Choosing N-representability conditions beyond P, Q and G: the valence electrons of GeF⁺ at 1.70 Å

GeF⁺, with its nuclei 1.70 Å apart along z. We keep 10 electrons in 8 localized RHF/def2-TZVP orbitals, and freeze the other 30. Filled in the mean field: 1 = σ(Ge–F), 2 = sp(F), 3 = px(F), 4 = py(F), 5 = s(Ge). Empty: 6 = px(Ge), 7 = py(Ge), 8 = σ*(Ge–F).

H = Σ h_pq E_pq + ½ Σ (pq|rs)(E_pq E_rs − δ_qr E_ps), where E_pq = a_p†a_q + b_p†b_q, and a and b annihilate up and down electrons. Our bounds are for this finite model, defined by these rounded integrals, with h_pq = h_qp, (pq|rs) = (qp|rs) = (rs|pq) and all others zero. Repulsion integrals under 10 were replaced by their mean field. All energies are in millihartree.
h11 = −7172, h22 = −7120, h33 = −6626, h44 = −6626, h55 = −3308, h66 = −3213, h77 = −3213, h88 = −3908, h12 = −508, h15 = −198, h18 = 1091, h25 = −16, h28 = −56, h36 = 714, h47 = 714, h58 = −507
(11|11) = 964, (11|22) = 666, (11|33) = 768, (11|44) = 768, (11|55) = 297, (11|66) = 326, (11|77) = 326, (11|88) = 491, (22|22) = 1027, (22|33) = 801, (22|44) = 801, (22|55) = 222, (22|66) = 267, (22|77) = 267, (22|88) = 380, (33|33) = 833, (33|44) = 754, (33|55) = 250, (33|66) = 296, (33|77) = 286, (33|88) = 417, (44|44) = 833, (44|55) = 250, (44|66) = 286, (44|77) = 296, (44|88) = 417, (55|55) = 445, (55|66) = 368, (55|77) = 368, (55|88) = 342, (66|66) = 359, (66|77) = 319, (66|88) = 321, (77|77) = 359, (77|88) = 321, (88|88) = 375
(12|12) = 18, (13|13) = 93, (14|14) = 93, (18|18) = 102, (23|23) = 111, (24|24) = 111, (28|28) = 16, (34|34) = 40, (36|36) = 35, (38|38) = 18, (47|47) = 35, (48|48) = 18, (56|56) = 77, (57|57) = 77, (58|58) = 51, (67|67) = 20, (68|68) = 23, (78|78) = 23
(11|12) = 31, (11|15) = 19, (11|18) = −195, (11|28) = −16, (11|36) = −93, (11|47) = −93, (11|58) = 80, (22|18) = −158, (22|25) = 14, (22|28) = 59, (22|36) = −131, (22|47) = −131, (22|58) = 56, (33|12) = 43, (33|15) = 10, (33|18) = −168, (33|28) = 10, (33|36) = −124, (33|47) = −108, (33|58) = 65, (44|12) = 43, (44|15) = 10, (44|18) = −168, (44|28) = 10, (44|36) = −108, (44|47) = −124, (44|58) = 65, (55|18) = 34, (55|28) = −25, (55|36) = 22, (55|47) = 22, (55|58) = −24, (66|18) = 12, (66|28) = −18, (66|36) = 12, (66|58) = 12, (77|18) = 12, (77|28) = −18, (77|47) = 12, (77|58) = 12, (88|18) = −38, (88|28) = −16, (88|36) = −18, (88|47) = −18, (88|58) = 25
(12|18) = −17, (12|36) = −11, (12|47) = −11, (13|16) = −11, (13|23) = 61, (13|26) = −18, (13|38) = −21, (13|56) = 14, (13|68) = 21, (14|17) = −11, (14|24) = 61, (14|27) = −18, (14|48) = −21, (14|57) = 14, (14|78) = 21, (15|58) = 17, (16|23) = −11, (17|24) = −11, (18|36) = 46, (18|47) = 46, (18|58) = −10, (23|26) = −30, (23|38) = −11, (23|68) = 10, (24|27) = −30, (24|48) = −11, (24|78) = 10, (35|56) = 13, (36|47) = 29, (45|57) = 13, (56|68) = 15, (57|78) = 15

How cheaply can we bound the energy E of the lowest singlet to within 0.5? The variational 2-RDM (two-electron reduced density matrix) lower bound, or bootstrap, is a semidefinite program. Its unknowns are the one- and two-body moments (expectation values), and it minimizes ⟨H⟩ under conditions that the true state meets. The moments that it finds, the minimizer, need not be those of any state. They can be taken real, and averaged over spin rotations and the changes of orbitals' signs that leave H unchanged. We start with the sum rules ⟨N⟩ = 10, ⟨E_pq N⟩ = 10⟨E_pq⟩ and ⟨S²⟩ = 0, and with ⟨O†O⟩ ≥ 0 for every O that removes two electrons (the P condition), adds two (Q) or moves one (G). At each step we try further conditions, going on to larger ones, up to a limit, if none gains much. We shortlist them by their results, and from that list keep the cheapest that meets the target, or else the cheapest that gains at least three quarters as much as the best.

For orbital 1, say, α1 = a1†a1, β1 = b1†b1, α1′ = 1 − α1, n1 = E11, m1 = 2 − n1, S1 is its spin, and z1 projects on zero occupation. A configuration lists the number of electrons in each orbital. The upper bound comes from a trial state, here the lowest singlet eigenvector, at −36268.78. Its main configurations, with their weights rounded down, are 22222000 94.7%, 22220200 1.2%, 22220020 1.2%, 12122101 0.35%, 12212011 0.35%, 22112110 0.30%. Numbers are computed in floating point unless they are called proved. Proved bounds are rounded outwards. Unproved energies and gains can be off by 1 in their last digit, as we round them so that they add up. Working uses the printed numbers, an expectation value given without working uses the unrounded moments, and a 0 may be a small number rounded.

Step 1. P, Q and G give −36271.89, which leaves a gap of 3.11. We show a few of the moments, rounded, in units of 10⁻⁴. We mostly pick ones that differ a lot from the trial state's, or that a test below depends on.
moment | meaning | trial state | minimizer
z5 | s(Ge) empty | 274 | 310
m3m5 | holes in px(F) times holes in s(Ge) | 11 | 189
m3n7 | holes in px(F) times electrons in py(Ge) | 43 | 140
m4m5 | holes in py(F) times holes in s(Ge) | 11 | 189
m4n6 | holes in py(F) times electrons in px(Ge) | 43 | 140
S3·S5 | spin correlation of px(F) and s(Ge) | 0 | −13
E85 | an electron from s(Ge) to σ*(Ge–F) | 279 | 283
Against the trial state, the minimizer changes the terms of H that move no electrons by +7.0. Among the others, it saves most on moving an electron from s(Ge) to σ*(Ge–F) (−1.6), then a pair from s(Ge) to σ*(Ge–F) (−1.5), then two electrons from px(F) and py(F) to px(Ge) and py(Ge) (−1.3).
With K = n6 + n7 + n8 electrons excited, ⟨K(K − 1)⟩/⟨K⟩ would be 1 for double excitations alone. It is 1.01 in the trial state and 1.64 in the minimizer, whose excitations come in larger bunches.

Erdahl's T1 condition is ⟨O†O + OO†⟩ ≥ 0 for any sum O of products of three annihilators. The three-body terms cancel. T2 is like T1, but for products of a creator followed by two annihilators. The negative eigenvalues of the whole T1 matrix, over spin orbitals, add up to −908 in those units, with most weight on products of the orbitals 158 (14%), 558 (8%), 567 (7%) and 556 (6%). Those of T2 add up to −5046, led by 6†58 (3%), 7†58 (3%), 5†36 (3%) and 5†47 (3%).

To find the numbered tests, we scan thousands of simple inequalities at the minimizer, and pick a few that it breaks, favouring short ones with a large estimated gain.

(1) X = α6 + α7 − α3′ − α4′ takes integer values, so X(X − 1) ≥ 0.
⟨½X(X − 1)⟩ = ⟨α3′ + α4′ + α3′α4′ − α3′α6 − α3′α7 − α4′α6 − α4′α7 + α6α7⟩ = 94 + 94 + 15 − 94 − 41 − 41 − 94 + 44 = −23, which is impossible. The trial state gives 2.3.

(2) This tests the amplitude for moving an electron from s(Ge) to σ*(Ge–F) with the T2 operators u = b5†a3a5, v = b5†a3a8 and w = b5†a1a3, writing (u,v) for ⟨u†v + vu†⟩.
(u,u) = ⟨α3α5β5′ + α3′α5′β5⟩ = ⟨β5′ + α3′α5′ − α3′β5′ − α5′β5′⟩ = 327 + 43 − 52 − 310 = 8
(v,v) = ⟨α3β5′α8 + α3′β5α8′⟩ = ⟨α3′ − α3′β5′ − α3′α8 + β5′α8⟩ = 94 − 52 − 29 + 80 = 93
(w,w) = ⟨α1α3β5′ + α1′α3′β5⟩ = ⟨β5′ + α1′α3′ − α1′β5′ − α3′β5′⟩ = 327 + 10 − 24 − 52 = 261
(u,v) = ⟨−a8†a5α3′ + a8†a5β5′⟩ = −18 + (−16) = −34
(u,w) = ⟨a5†a1α3′ − a5†a1β5′⟩ = 5 − 45 = −40
(v,w) = ⟨a8†a1α3′ − a8†a1β5′⟩ = −20 − (−13) = −7
For O = 7u + 2v + w, (O,O) = 49(8) + 4(93) + 261 + 28(−34) + 14(−40) + 4(−7) = −515, which is impossible. The trial state gives 306.

T2′ extends T2 by letting each of its two squares add its own single annihilators, on any of the same orbitals, to O. Braces limit O to some orbitals. Three sets in braces give the orbitals for each of O's three factors. Doublet or quartet limits O to that spin. We can ask that a few orbitals have a positive reduced density matrix, with only the electron numbers and spins that the other orbitals can complete. Its higher moments are new unknowns, shared with any other condition on those orbitals.
A condition's cost is its number of Lagrange multipliers: one for an equation or inequality, and r(r + 1)/2 for each spin block with r rows, which makes 6304 for P, Q and G. Its least eigenvalue is that of its matrix at the current minimizer, in the moments' units, with a row for each distinct product of operators. Its gain is the rise in the bound when we add it and solve again. A density matrix has a row for each allowed state. Higher moments are chosen to make the least eigenvalue as large as possible, even where kept conditions share them.
To search for good orbitals for a type of condition, we estimate the gains of many choices, solve with up to three of the most promising, and list the best. Other candidates may just take the orbitals of a numbered test. In all we solve with 17 conditions, and list 10.
condition | cost | least eigenvalue | gain
(1) alone | 1 | – | 0.16
(2) with any coefficients | 6 | −9.6 | 0.08
T2 on {5}†{3}{1,5,8} | 27 | −9.6 | 0.08
quartet T2 on {1,5,6,8} | 300 | −22 | 0.19
T2 on {1,5,8}†{5}{3,4,6,7} | 378 | −23 | 0.34
quartet T2 on {1,5}†{1,4,5,6,8}{3,4,5,6,8} | 465 | −13 | 0.27
T2′ on {1,5,8} | 606 | −9.0 | 0.09
T1 on {1,5,6,7,8} | 875 | −39 | 0.31
density matrix of {5,6,7,8} | 902 | −1.4 | 1.41
quartet T2 on {5,8}†{1,3,4,5,6,7,8}{2,3,4,5,6,7,8} | 1596 | −16 | 0.44
We keep the density matrix of {5,6,7,8}, and the gap falls to 1.70.

Step 2.
moment | meaning | trial state | minimizer
n6 | electrons in px(Ge) | 401 | 438
m3n6 | holes in px(F) times electrons in px(Ge) | 158 | 191
m4n7 | holes in py(F) times electrons in py(Ge) | 158 | 191
m5n8 | holes in s(Ge) times electrons in σ*(Ge–F) | 110 | 166
E81² | a pair from σ(Ge–F) to σ*(Ge–F) | −906 | −1018

The negative eigenvalues of T1 add up to −323, led by 158 (15%), 367 (12%), 467 (12%) and 358 (6%). Those of T2 add up to −1375, led by 6†18 (4%), 7†18 (4%), 8†67 (4%) and 6†58 (3%).

(3) X = α6 + β7 − α3′ − β4′ takes integer values, so X(X − 1) ≥ 0.
⟨½X(X − 1)⟩ = ⟨α3′ + β4′ + α3′β4′ − α3′α6 − α3′β7 − β4′α6 − β4′β7 + α6β7⟩ = 77 + 77 + 11 − 77 − 15 − 15 − 77 + 13 = −6, which is impossible. The trial state gives 2.4. Mixing in 6/8.4 ≈ 71% of the trial state would repair it, so alone it can close at most that much of the gap.

(4) This tests the amplitude for moving an electron from py(F) to py(Ge) with the T1 operators u = a3a6a7 and v = a3a4a6.
(u,u) = ⟨α3α6α7 + α3′α6′α7′⟩ = ⟨α3′ − α3′α6 − α3′α7 + α6α7⟩ = 77 − 77 − 17 + 14 = −3, which is already impossible
(v,v) = ⟨α3α4α6 + α3′α4′α6′⟩ = ⟨α6 + α3′α4′ − α3′α6 − α4′α6⟩ = 219 + 14 − 77 − 17 = 139
(u,v) = ⟨a7†a4α3′ − a7†a4α6⟩ = −23 − (−2) = −21
For O = 7u + v, (O,O) = 49(−3) + 139 + 14(−21) = −302, which is impossible. The trial state gives 127.

We solve with 22 conditions, and list 12. From a long list like this one we also drop some at random, but never the best of all.
condition | cost | least eigenvalue | gain
(3) alone | 1 | – | 0.02
T1 on {3}{6}{4,7} | 13 | −6.2 | 0.04
T2′ on {1,5,8} | 606 | −2.6 | 0.02
density matrix of {3,4,6,7} | 902 | −0.15 | 0.23
quartet T2 on {1,3,5,6,8} | 1275 | −13 | 0.14
quartet T2 on {5,8}†{1,3,4,5,6,7,8}{2,3,4,5,6,7,8} | 1596 | −3.4 | 0.12
T1 on {1,2,3,5,6,8} | 2695 | −9.5 | 0.15
T2′ on {1,2,5,8} | 2928 | −5.9 | 0.14
quartet T2 on {1,5,6,8}†{1,4,5,6,7,8}{3,4,5,6,7,8} | 3570 | −8.9 | 0.14
T2′ on {3,5,6}†{1,5,6,8}{1,3,5,6,8} | 3868 | −8.7 | 0.07
T1 on {1,2,3,5,6,7,8} | 6958 | −17 | 0.19
T2′ on {1,5,6,7,8}†{5,6,7,8}{1,5,6,7,8} | 9790 | −16 | 0.33
We keep T2′ on {1,5,6,7,8}†{5,6,7,8}{1,5,6,7,8}, and the gap falls to 1.37.

Step 3. The unit is now 10⁻⁵.
moment | meaning | trial state | minimizer
m1n8 | holes in σ(Ge–F) times electrons in σ*(Ge–F) | 1955 | 2190
m3m5 | holes in px(F) times holes in s(Ge) | 109 | 394
m4m5 | holes in py(F) times holes in s(Ge) | 109 | 394
m5n8 | holes in s(Ge) times electrons in σ*(Ge–F) | 1096 | 1461
E81² | a pair from σ(Ge–F) to σ*(Ge–F) | −9065 | −9934

The negative eigenvalues of T1 add up to −1596, led by 367 (13%), 467 (13%), 158 (12%) and 358 (5%). Those of T2 add up to −8924, led by 6†18 (4%), 7†18 (4%), 8†67 (4%) and 6†58 (2%).

(5) X = α1′ + α2′ + β2′ + α5′ − α8 takes integer values, so X(X − 1) ≥ 0.
⟨½X(X − 1)⟩ = ⟨α8 + α1′α2′ + α1′β2′ + α1′α5′ − α1′α8 + α2′β2′ + α2′α5′ + β2′α5′ − α2′α8 − β2′α8 − α5′α8⟩ = 1118 + 0 + 25 + 42 − 726 + 14 + 10 + 36 − 95 − 56 − 386 = −18, which is impossible. The trial state gives 33. So alone it can close at most 18/51 ≈ 35% of the gap.

(6) This tests the amplitude for moving an electron from σ(Ge–F) to sp(F) with the T1 operators u = a1a5a8, v = a2a5a8 and w = a1a4a7.
(u,u) = ⟨α1α5α8 + α1′α5′α8′⟩ = ⟨α8 + α1′α5′ − α1′α8 − α5′α8⟩ = 1118 + 42 − 726 − 386 = 48
(v,v) = ⟨α2α5α8 + α2′α5′α8′⟩ = ⟨α8 + α2′α5′ − α2′α8 − α5′α8⟩ = 1118 + 10 − 95 − 386 = 647
(w,w) = ⟨α1α4α7 + α1′α4′α7′⟩ = ⟨α7 + α1′α4′ − α1′α7 − α4′α7⟩ = 2162 + 103 − 156 − 756 = 1353
(u,v) = ⟨−a2†a1α5′ + a2†a1α8⟩ = −10 + 246 = 236
(u,w) = ⟨a5†a8†a7a4⟩ = 44
(v,w) = 0
For O = 18u − 6v − w, (O,O) = 324(48) + 36(647) + 1353 − 216(236) − 36(44) + 12(0) = −12363, which is impossible. The trial state gives 10912. So alone it can close at most 12363/23275 ≈ 53% of the gap.

Three-positivity is ⟨O†O⟩ ≥ 0 for every O with terms of degree one and three, with the three-body moments as new unknowns.
We solve with 12 conditions, and list 10.
condition | cost | least eigenvalue | gain
(6) alone | 1 | – | 0.04
(5) alone | 1 | – | 0.00
density matrix of {1,2,5,8} | 902 | −1.0 | 0.15
density matrix of {3,4,6,7} | 902 | −0.93 | 0.16
quartet T1 | 1596 | −39 | 0.07
T2′ on {1,2,5,8} | 2928 | −27 | 0.07
three-positivity on {3,4,6,7} | 5732 | −21 | 0.16
all of T1 | 15792 | −89 | 0.23
T2′ on {1,3,5,6,7,8}†{5,6,7,8}{1,2,5,6,7} | 23670 | −88 | 0.19
T2′ on {1,3,4,5,6,7}†{3,4,6,7,8}{1,3,4,5,6,7,8} | 47730 | −116 | 0.42
We keep T2′ on {1,3,4,5,6,7}†{3,4,6,7,8}{1,3,4,5,6,7,8}, and the gap falls to 0.95.

Step 4. The unit is now 10⁻⁴.
moment | meaning | trial state | minimizer
m5 | holes in s(Ge) | 576 | 598
n6 | electrons in px(Ge) | 401 | 423
n7 | electrons in py(Ge) | 401 | 423
E21 | an electron from σ(Ge–F) to sp(F) | 47 | 56
E81² | a pair from σ(Ge–F) to σ*(Ge–F) | −906 | −964
Against the trial state, the minimizer changes the terms of H that move no electrons by +2.90. Among the others, it saves most on moving an electron from σ(Ge–F) to sp(F) (−0.80), then a pair from σ(Ge–F) to σ*(Ge–F) (−0.59), then two electrons from px(F) and py(F) to px(Ge) and py(Ge) (−0.42).

The negative eigenvalues of T1 add up to −51, led by 188 (10%), 366 (8%), 477 (8%) and 158 (7%). Those of T2 add up to −393, led by 6†18 (4%), 7†18 (4%), 8†67 (2%) and 5†56 (2%).

condition | cost | least eigenvalue | gain
quartet T2 on {1,2,3,5,6,7,8} | 10878 | −4.8 | 0.12
all of T1 | 15792 | −6.4 | 0.13
quartet T2 | 25200 | −4.9 | 0.25
We keep quartet T2, and the gap falls to 0.70.

Step 5.
moment | meaning | trial state | minimizer
m5n8 | holes in s(Ge) times electrons in σ*(Ge–F) | 110 | 135
n6n8 | electrons in px(Ge) times electrons in σ*(Ge–F) | 57 | 74
n7n8 | electrons in py(Ge) times electrons in σ*(Ge–F) | 57 | 74
E21 | an electron from σ(Ge–F) to sp(F) | 47 | 52
E81² | a pair from σ(Ge–F) to σ*(Ge–F) | −906 | −962

The negative eigenvalues of T2 add up to −94, led by 5†56 (4%), 5†57 (4%), 5†58 (3%) and 3†36 (2%).

condition | cost | least eigenvalue | gain
T2′ on {1,3,5,6,8} | 10455 | −0.74 | 0.01
three-positivity on {1,3,5,6,8} | 21330 | −1.3 | 0.12
We keep three-positivity on {1,3,5,6,8}, and the gap falls to 0.58.

Step 6.
moment | meaning | trial state | minimizer
m5 | holes in s(Ge) | 576 | 590
n7 | electrons in py(Ge) | 401 | 416
n7n8 | electrons in py(Ge) times electrons in σ*(Ge–F) | 57 | 72
E21 | an electron from σ(Ge–F) to sp(F) | 47 | 51
E81² | a pair from σ(Ge–F) to σ*(Ge–F) | −906 | −943

The negative eigenvalues of T1 add up to −11, led by 188 (27%), 288 (12%), 388 (9%) and 488 (7%). Those of T2 add up to −63, led by 5†57 (4%), 5†56 (4%), 5†58 (4%) and 5†55 (3%).

We solve with 5 conditions, and list 4.
condition | cost | least eigenvalue | gain
quartet T1 | 1596 | 0.16 | 0.00
three-positivity on {1,2,3,5} | 5732 | −0.12 | 0.00
T2′ on {1,3,5,6,8} | 10455 | 0.42 | 0.00
T2′ on {1,2,3,4,5,8} | 30201 | −1.7 | 0.07
We keep T2′ on {1,2,3,4,5,8}, and the gap falls to 0.51.

Step 7.
moment | meaning | trial state | minimizer
m5 | holes in s(Ge) | 576 | 590
n6 | electrons in px(Ge) | 401 | 412
n7 | electrons in py(Ge) | 401 | 415
E21 | an electron from σ(Ge–F) to sp(F) | 47 | 51
E81² | a pair from σ(Ge–F) to σ*(Ge–F) | −906 | −942
Against the trial state, the minimizer changes the terms of H that move no electrons by +1.78. Among the others, it saves most on moving a pair from σ(Ge–F) to σ*(Ge–F) (−0.36), then an electron from σ(Ge–F) to sp(F) (−0.35), then two electrons from px(F) and py(F) to px(Ge) and py(Ge) (−0.29).

The negative eigenvalues of T1 add up to −6, led by 356 (17%), 188 (12%), 366 (11%) and 477 (7%). Those of T2 add up to −50, led by 5†57 (5%), 5†56 (4%), 5†55 (3%) and 4†47 (3%).

condition | cost | least eigenvalue | gain
three-positivity on {1,2,3,5} | 5732 | −0.15 | 0.00
all of T1 | 15792 | −0.87 | 0.00
T2 on {1,3,4,5,6,7,8}†{4,5,6,7,8}{1,3,4,5,7,8} | 57456 | −0.89 | 0.01
We keep T2 on {1,3,4,5,6,7,8}†{4,5,6,7,8}{1,3,4,5,7,8}, and the gap falls to 0.50.

These seven additions cost 192609, and meet the target, to these digits. Leaving out each addition in turn would lose 0.01, 0.00, 0.06, 0.07, 0.09, 0.06 and 0.01. For comparison, P, Q and G would leave 1.77 with all of T1 at a cost of 15792, or 0.10 with all of T2′ at a cost of 164856.

For the conditions that we kept, the Lagrange multipliers write H as a constant plus terms with nonnegative expectation values (a sum-of-squares certificate, too long to print). Rounding them and the trial state, checking in exact arithmetic and rounding the result outwards proves −36269.29 ≤ E ≤ −36268.78. Strictly, that window is slightly wider than the target.
Evaluating the certificate in the trial state shows where the remaining gap is, rounded so as to add up: 0.07 in Q, 0.13 in G, 0.02 in the density matrix of {5,6,7,8}, 0.05 in T2′ on {1,3,4,5,6,7}†{3,4,6,7,8}{1,3,4,5,6,7,8}, 0.09 in quartet T2, 0.04 in three-positivity on {1,3,5,6,8}, 0.06 in T2′ on {1,2,3,4,5,8} and 0.04 in T2 on {1,3,4,5,6,7,8}†{4,5,6,7,8}{1,3,4,5,7,8}. The other conditions have under 0.01 each.